Gap at charge neutrality of a Dirac cone in a hexagonal superlattice with plane group p6

In the infinite plane, H = σ·p + U + mσz with p = −i∇ and

U = −0.2 C₁ + 0.1 C₃
m = 0.2 − 0.2 C₂
C₁ = cos x + cos y + cos(x − y)
C₂ = cos(2x − y) + cos(x − 2y) + cos(x + y)
C₃ = cos(3x − y) + cos(2x − 3y) + cos(x + 2y)

The coordinates are the phases of the reciprocal basis vectors b₁ and b₂, the second anticlockwise of the first, and energies are in units of ħ|b₁| times the cone's velocity. Reciprocal vectors G = (h, j) have integer entries, and |G|² = h² + hj + j². Number the bands in order as …, −1, 1, …, continuing from the bare cones. Bound Δ = min E₁(k) − max E₋₁(k).

Bounds, including those on ‖W‖ and |k| below, are rounded outwards (lower ones down, upper ones up). Percentages and bounds on Δ come from the printed numbers.

Subdivision bounds the two entries of W = U + mσz: −0.71 ≤ 0.2 − 0.2 C₁ − 0.2 C₂ + 0.1 C₃ ≤ 0.74 and −0.74 ≤ −0.2 − 0.2 C₁ + 0.2 C₂ + 0.1 C₃ ≤ 0.56. So ‖W‖ ≤ 0.74.

H has no lowest level, so a truncated matrix A gives no bound by itself. In the window |E| < 0.54, and for |k| ≤ 0.578, an omitted wave keeps a margin d = |G| − 0.578 − 0.74 − 0.54. If every d is positive, the omitted block of H − E has an inverse between ±1/d, even while W is being switched on. So by the Schur complement, with N states kept, bands −1 and 1 lie between levels N/2 and N/2 + 1 of A − R and the same levels of A + R, where R = Σ W|p⟩⟨p|W/d over the omitted states. A bound counts only if it falls inside the window. Where a coarse search puts the edges:

states | least d | E₋₁ at Γ, in A | certified | E₁ at Γ, in A | certified
14 | (√3 − 0.578) − 1.28 ≈ −0.13 | −0.1775 | no bound | 0.1581 | no bound
38 | (√7 − 0.578) − 1.28 ≈ 0.79 | −0.1574 | [−0.173, −0.142] | 0.1314 | [0.119, 0.144]
86 | (√13 − 0.578) − 1.28 ≈ 1.75 | −0.15610 | [−0.15634, −0.15586] | 0.13049 | [0.13005, 0.13094]
170 | (√25 − 0.578) − 1.28 ≈ 3.14 | −0.15602 | [−0.15603, −0.15602] | 0.13033 | [0.13032, 0.13033]

In A, E₋₁ is too low with 14, 38 or 86 states, and E₁ is too high with 14, 38 or 86 states. The lattice's symmetries, with the spin turned to match, leave 1/6 of the zone, a triangle with corners Γ = (0, 0), K′ = (2/3, −1/3) and K = (1/3, 1/3).

k | bare cones | E₋₁ | E₁
Γ | 0, 0 | [−0.157, −0.156] | [0.130, 0.131]
(1/2, 0) | −0.50, 0.50 | [−0.434, −0.433] | [0.352, 0.354]
K′ | −0.58, 0.58 | [−0.462, −0.461] | [0.369, 0.370]

A is affine in k. On a triangle, the top Ritz value of A + R in the centre's states up to band −1 is convex, and so greatest at a corner. Six triangles give E₋₁ ≤ −0.145:

corners | top Ritz value there
Γ, (1/12, −1/24), (1/12, 1/12) | −0.145, −0.163, −0.189
(1/12, −1/24), (1/6, −1/12), (1/12, 1/12) | −0.164, −0.195, −0.187
(1/12, 1/12), (1/6, −1/12), (1/6, 1/6) | −0.200, −0.173, −0.286
(1/6, −1/12), (1/3, −1/6), (1/6, 1/6) | −0.191, −0.281, −0.257
(1/6, 1/6), (1/3, −1/6), K | −0.293, −0.226, −0.427
(1/3, −1/6), K′, K | −0.276, −0.416, −0.372

For E₁, add to A − R a large multiple of the projector on the centre's states up to band −1. By its rank, the least eigenvalue is still at most the level that bounds E₁. That is concave, and so least at a corner. Six triangles give E₁ ≥ 0.120:

corners | least eigenvalue there
Γ, (1/12, −1/24), (1/12, 1/12) | 0.120, 0.137, 0.161
(1/12, −1/24), (1/6, −1/12), (1/12, 1/12) | 0.138, 0.168, 0.160
(1/12, 1/12), (1/6, −1/12), (1/6, 1/6) | 0.172, 0.146, 0.251
(1/6, −1/12), (1/3, −1/6), (1/6, 1/6) | 0.164, 0.245, 0.223
(1/6, 1/6), (1/3, −1/6), K | 0.257, 0.194, 0.340
(1/3, −1/6), K′, K | 0.241, 0.331, 0.292

Conversely, E₋₁ ≥ −0.1560251 at Γ and E₁ ≤ 0.1303280 there too, so Δ ≤ 0.2863531. The slack is the distance to that, as a share of its size. Now bisect the worst cell repeatedly, each half keeping its parent's bound if that is better.

triangles | max E₋₁ ≤ | min E₁ ≥ | Δ ≥ | slack | time
6 + 6 | −0.145 | 0.120 | 0.265 | 7.5% | 0.7 s
24 + 24 | −0.1560206 | 0.1303243 | 0.2863449 | 0.0029% | 3.0 s

So 0.2863449 ≤ Δ ≤ 0.2863531. Discarding the cells whose bounds rule them out puts the maximum within 0.0046 of Γ and the minimum within 0.0046 of Γ, up to symmetry.